Sturmian bounds for H₈⁷⁺ as a piece of the diamond lattice

Nuclei 1–8, each of charge 1, are fixed at (0,1,4), (1,2,3), (2,1,2), (2,3,0), (3,0,3), (3,2,1), (4,3,2) and (5,4,1), in units of 1.2/√3. An electron in ℝ³, at distances r₁, …, r₈ from them, has H = −½Δ − 1/r₁ − … − 1/r₈ in atomic units. We enclose its ground energy E.

Bounds are rounded outwards (lower ones down, upper ones up), and the ratios Mv/v up for E's lower bound and down for its upper one. Gaps and percentages of −E come from the printed bounds.

The point group C₂ makes the sites within {1,8}, {2,7}, {3,6} and {4,5} equivalent. The table gives the distances Rᵢⱼ, the potential of the other charges Zⱼ, and ⟨H⟩ (rounded up) in each nucleus's own 1s orbital. Distances, overlaps and matrices are shown rounded, but used unrounded.
site | to 1 | to 2 | to 3 | to 4 | to 5 | to 6 | to 7 | to 8 | Σ Zⱼ/Rᵢⱼ | 1s energy
1 | 0 | 1.2 | 1.96 | 3.39 | 2.30 | 3.02 | 3.39 | 4.54 | 2.92 | −3.20
2 | 1.2 | 0 | 1.2 | 2.30 | 1.96 | 1.96 | 2.30 | 3.39 | 3.85 | −3.92
3 | 1.96 | 1.2 | 0 | 1.96 | 1.2 | 1.2 | 1.96 | 3.02 | 4.36 | −4.26
4 | 3.39 | 2.30 | 1.96 | 0 | 3.02 | 1.2 | 1.96 | 2.30 | 3.35 | −3.59
Site 3 gives E ≤ −4.26, and merging all 8 units of charge gives E ≥ −32.

In the inner product of −½Δ + k²/2, k/rᵢ = Σₙ Pᵢₙ/n, where Pᵢₙ projects on the n² Sturmians of shell n about site i (hydrogen orbitals, all with exponent k). So H ≥ −k²/2 exactly when K = Σ ZᵢPᵢₙ/n is at most k (Birman–Schwinger). Past shell N, replacing 1/n by 1/(N+1) raises K and gives a lower bound on E, while replacing it by 0 gives an upper bound. As Σₙ Pᵢₙ = 1, either leaves a finite matrix.

For N = 1, K ≤ 4 + ½Σ ZᵢPᵢ₁, and that sum's nonzero eigenvalues are those of Mᵢⱼ = S(Rᵢⱼ)Zⱼ, with the overlap S(R) = (1+kR)e^(−kR). For a positive v, the top one lies between the least and greatest (Mv)ᵢ/vᵢ (Collatz–Wielandt). At k = 4.6, S(1.2) = 0.026, S(1.96) = 0.0012 and the rest are under 0.0005. Here are M, with its columns summed over equivalent sites, and a v:
M | 1,8 | 2,7 | 3,6 | 4,5 | v | Mv/v
1 | 1.000 | 0.026 | 0.001 | <0.001 | 1 | 1.028
2 | 0.026 | 1.000 | 0.027 | 0.002 | 1 | 1.056
3 | 0.001 | 0.027 | 1.026 | 0.027 | 1 | 1.083
4 | <0.001 | 0.002 | 0.027 | 1.000 | 1 | 1.030
So K ≤ 4 + 1.083/2 ≤ 4.6, and E ≥ −10.58.
For the upper bound, K ≥ Σ ZᵢPᵢ₁. At k = 1.93, S(1.2) = 0.327, S(1.96) = 0.109, S(2.30) = 0.064, S(3.02) = 0.020, S(3.39) = 0.011 and S(4.54) = 0.0015. Here are M, with its columns summed over equivalent sites, and a v:
M | 1,8 | 2,7 | 3,6 | 4,5 | v | Mv/v
1 | 1.002 | 0.338 | 0.129 | 0.075 | 3 | 1.966
2 | 0.338 | 1.064 | 0.436 | 0.173 | 5 | 2.016
3 | 0.129 | 0.436 | 1.327 | 0.436 | 7 | 1.943
4 | 0.075 | 0.173 | 0.436 | 1.020 | 4 | 2.056
So K reaches 1.943 ≥ 1.93, and E ≤ −1.86245.

More shells, with k tuned, give these bounds in interval arithmetic. Only functions invariant under C₂ are needed, as the ground state is positive.
N | functions | tail 8/(N+1) | lower | upper | gap/(−E) | time
1 | 4 | 4 | −10.3 | −1.9 | 171% | 20 ms
2 | 20 | 8/3 | −6.20 | −2.98 | 66% | 20 ms
3 | 56 | 2 | −5.25 | −3.87 | 28% | 20 ms
4 | 120 | 8/5 | −5.02 | −4.44 | 12% | 30 ms
6 | 364 | 8/7 | −4.932 | −4.841 | 1.9% | 0.1 s
8 | 816 | 8/9 | −4.920 | −4.895 | 0.51% | 0.8 s
10 | 1540 | 8/11 | −4.916 | −4.904 | 0.24% | 4.1 s
From N = 6 to 10 the gap falls like N^−4.0. The upper bound passes site 3's −4.26 by N = 4. An uncertified Ritz calculation in 380 Gaussians gives −4.912.

A cut only misprices the weight beyond it. Here, uncertified, are the N = 10 trial state's weights ⟨Pᵢₙ⟩ in percent, the Gaussians' ⟨1/rᵢ⟩ = −∂E/∂Zᵢ, and the same derivative of the N = 2 lower bound.
site | n=1 | 2 | 3 | 4 | 5 | 6 | 7 | n>7 | ⟨1/rᵢ⟩ | at N=2
1 | 0.7 | 4.1 | 13.7 | 25.1 | 26.6 | 17.0 | 7.2 | 5.6 | 0.443 | 1.02
2 | 9.6 | 22.7 | 32.7 | 23.9 | 7.6 | 1.7 | 0.7 | 1.1 | 0.757 | 1.25
3 | 30.7 | 37.5 | 21.7 | 7.7 | 1.5 | 0.3 | 0.2 | 0.4 | 1.12 | 1.68
4 | 4.7 | 17.0 | 33.1 | 29.3 | 11.1 | 2.7 | 0.8 | 1.3 | 0.654 | 1.13
So ⟨−½Δ⟩ ≈ −4.912 + 2×0.443 + 2×0.757 + 2×1.12 + 2×0.654 ≈ 1.0. Cutting only some sites from 8 shells to 2 drops the lower bound from −4.920 to −5.402 for {1,8} (9.8% of −E), −5.130 for {4,5} (4.3%), −5.083 for {2,7} (3.3%) and −4.971 for {3,6} (1.0%).

Taking one nucleus away, with the others fixed, releases its repulsion less the rise in E:
removed | N | new E | repulsion lost | net energy released
1 | 7 | [−4.506, −4.480] | [2.919, 2.920] | [2.483, 2.522]
2 | 7 | [−4.277, −4.238] | [3.852, 3.853] | [3.174, 3.226]
3 | 7 | [−4.031, −3.990] | [4.362, 4.363] | [3.436, 3.490]
4 | 7 | [−4.335, −4.297] | [3.350, 3.351] | [2.731, 2.782]
Losing nucleus 3 provably releases most among these.